Density-matrix conditions for acrolein in the Hubbard model

The molecule is C₃H₄O, with the SMILES C=CC=O. Its four heavy atoms, numbered in that order, have one π orbital each, and the three bonds are 1–2–3–4. The Hamiltonian is H = −t Σ hᵢⱼ + Σ εᵢnᵢ + U Σ nᵢ↑nᵢ↓, where hᵢⱼ = Σσ (c†ᵢσ cⱼσ + h.c.) hops along a bond. Here t = 1 and U = 8, so energies are in units of t. The site energy εᵢ is −1 on oxygen 4, and 0 elsewhere.

We bound E₀, the lowest energy of this finite lattice model with four π electrons and any spin, by minimizing ⟨H⟩ under conditions that every two-electron density matrix obeys. The dual solutions are verified in interval arithmetic.

Bounds are rounded outwards (lower ones down, upper ones up). Gaps, gains and their percentages come from the printed numbers, and those marked ≤ are rounded up.

The Hückel levels are −1.879, −1, 0.347 and 1.532, so four free electrons close a shell below a gap of 1.347. The best determinant found, which breaks spin symmetry with |n↑ − n↓| up to 0.97, gives E₀ ≤ −1.7457 and a numerical eigenvector of spin 0 over 36 determinants gives E₀ ≤ −2.1234, a correlation energy of 0.3777.

Averaged over spin rotations, the one- and two-electron density matrices have 86 distinct entries, which fix ⟨H⟩ and are tied by ⟨Σnᵢ⟩ = 4 and ⟨c†c(Σnᵢ − 4)⟩ = 0. Condition D asks for ⟨A†A⟩ ≥ 0 for every combination A of products cc, which gives blocks of 10 singlet and 6 triplet pairs. Alone, it lets all 6 electron pairs take the ground state of two electrons with the one-body terms divided by 3. That energy is at least −0.9805 for a singlet and −0.9598 for a triplet, so E₀ ≥ 6×(−0.9805) = −5.8830. This puts 2.84 electrons in one orbital.

Q does the same for c†c†, and G for c†c less a constant, with 16 charge and 16 spin operators. T1 and T2 ask for ⟨A†A + AA†⟩ ≥ 0 with A made of ccc or of c†cc, in which three-electron terms cancel; T2 has 64 spin-½ and 24 spin-3/2 operators.

conditions | largest block | seconds | E₀ ≥ | gap/correlation energy
DQ | 10 | 0.06 | −2.732 | 161%
DG | 16 | 0.08 | −2.224 | 27%
DQG | 16 | 0.09 | −2.2107 | 23%
DQG + T1 | 20 | 0.1 | −2.1241 | 0.19%
DQG + T2 terms within a bond | 22 | 0.1 | −2.1960 | 19%
DQG + T2 terms on any two atoms | 40 | 0.2 | −2.1265 | 0.82%
DQG + T1 + T2 | 64 | 0.3 | −2.1235 | ≤0.03%

The optima found violate the missing conditions by these lowest eigenvalues, for A with a unit vector of coefficients over distinct products of spin orbitals.

optimum | Q (singlet, triplet) | G (charge, spin) | T1 (spin ½, 3/2) | T2 (spin ½, 3/2)
D | −0.92, −0.92 | −1.6, −2.8 | −0.99, −0.99 | −2.8, −2.8
DQ | imposed | −0.44, −0.44 | −0.24, −0.19 | −0.50, −0.43
DG | −0.023, −0.00087 | imposed | −0.080, −0.030 | −0.11, −0.076
DQG | imposed | imposed | −0.065, −0.019 | −0.097, −0.069
DQG + T1 | imposed | imposed | imposed | −0.0029, ≈ 0

A most violated T2 operator at the DQG optimum has 9%, 74% and 17% of its weight on one, two and three atoms. Of the 0.0872 that T1 and T2 gain together, T1 alone brings 99% and T2 within bonds 17%. Taking one block out of DQG lowers its unrounded bound by 0.098 for G's spin block, 0.018 for G's charge block, 0.013 for Q's singlets and 0.007 for D's singlets, and by under 0.001 for D's triplets or Q's triplets. Some of the uncertified optimal moments compare with the trial state's as follows.

moment | DQ | DQG | all five | trial state
⟨n₁⟩ | 0.996 | 0.999 | 1.000 | 1.000
⟨n₂⟩ | 0.998 | 0.997 | 0.999 | 0.999
⟨n₃⟩ | 0.988 | 0.990 | 0.988 | 0.988
⟨n₄⟩ | 1.017 | 1.014 | 1.013 | 1.013
⟨n₁↑n₁↓⟩ | 0.030 | 0.024 | 0.025 | 0.025
⟨n₂↑n₂↓⟩ | 0.031 | 0.036 | 0.037 | 0.037
⟨n₃↑n₃↓⟩ | 0.027 | 0.033 | 0.032 | 0.032
⟨n₄↑n₄↓⟩ | 0.041 | 0.033 | 0.033 | 0.033
⟨h₁₂⟩ | 1.198 | 0.808 | 0.837 | 0.837
⟨h₂₃⟩ | 0.356 | 0.576 | 0.443 | 0.443
⟨h₃₄⟩ | 1.198 | 0.817 | 0.846 | 0.846
⟨S₁·S₂⟩ | −1.166 | −0.614 | −0.637 | −0.637
⟨S₂·S₃⟩ | −0.153 | −0.313 | −0.214 | −0.214
⟨S₃·S₄⟩ | −1.165 | −0.612 | −0.635 | −0.635
natural occupation 1 | 1.625 | 1.556 | 1.528 | 1.528
natural occupation 2 | 1.625 | 1.327 | 1.356 | 1.356
natural occupation 3 | 0.375 | 0.673 | 0.646 | 0.646
natural occupation 4 | 0.375 | 0.444 | 0.470 | 0.470

As the electron number N varies, the first three rungs give these lower bounds.

N | best determinant | trial spin | E₀ ≤ | DQ | DG | DQG | last gap/correlation energy
2 | −2.87938 | 0 | −3.05123 | −3.05124 | −3.05124 | −3.05124 | ≤0.01%
3 | −2.662 | 1/2 | −3.087 | −3.514 | −3.278 | −3.255 | 40%
4 | −1.7457 | 0 | −2.1234 | −2.732 | −2.224 | −2.2107 | 23%
5 | 4.868 | 1/2 | 4.462 | 3.977 | 2.586 | 4.267 | 48%
6 | 12.12062 | 0 | 11.84354 | 11.84353 | 9.588 | 11.84353 | ≤0.01%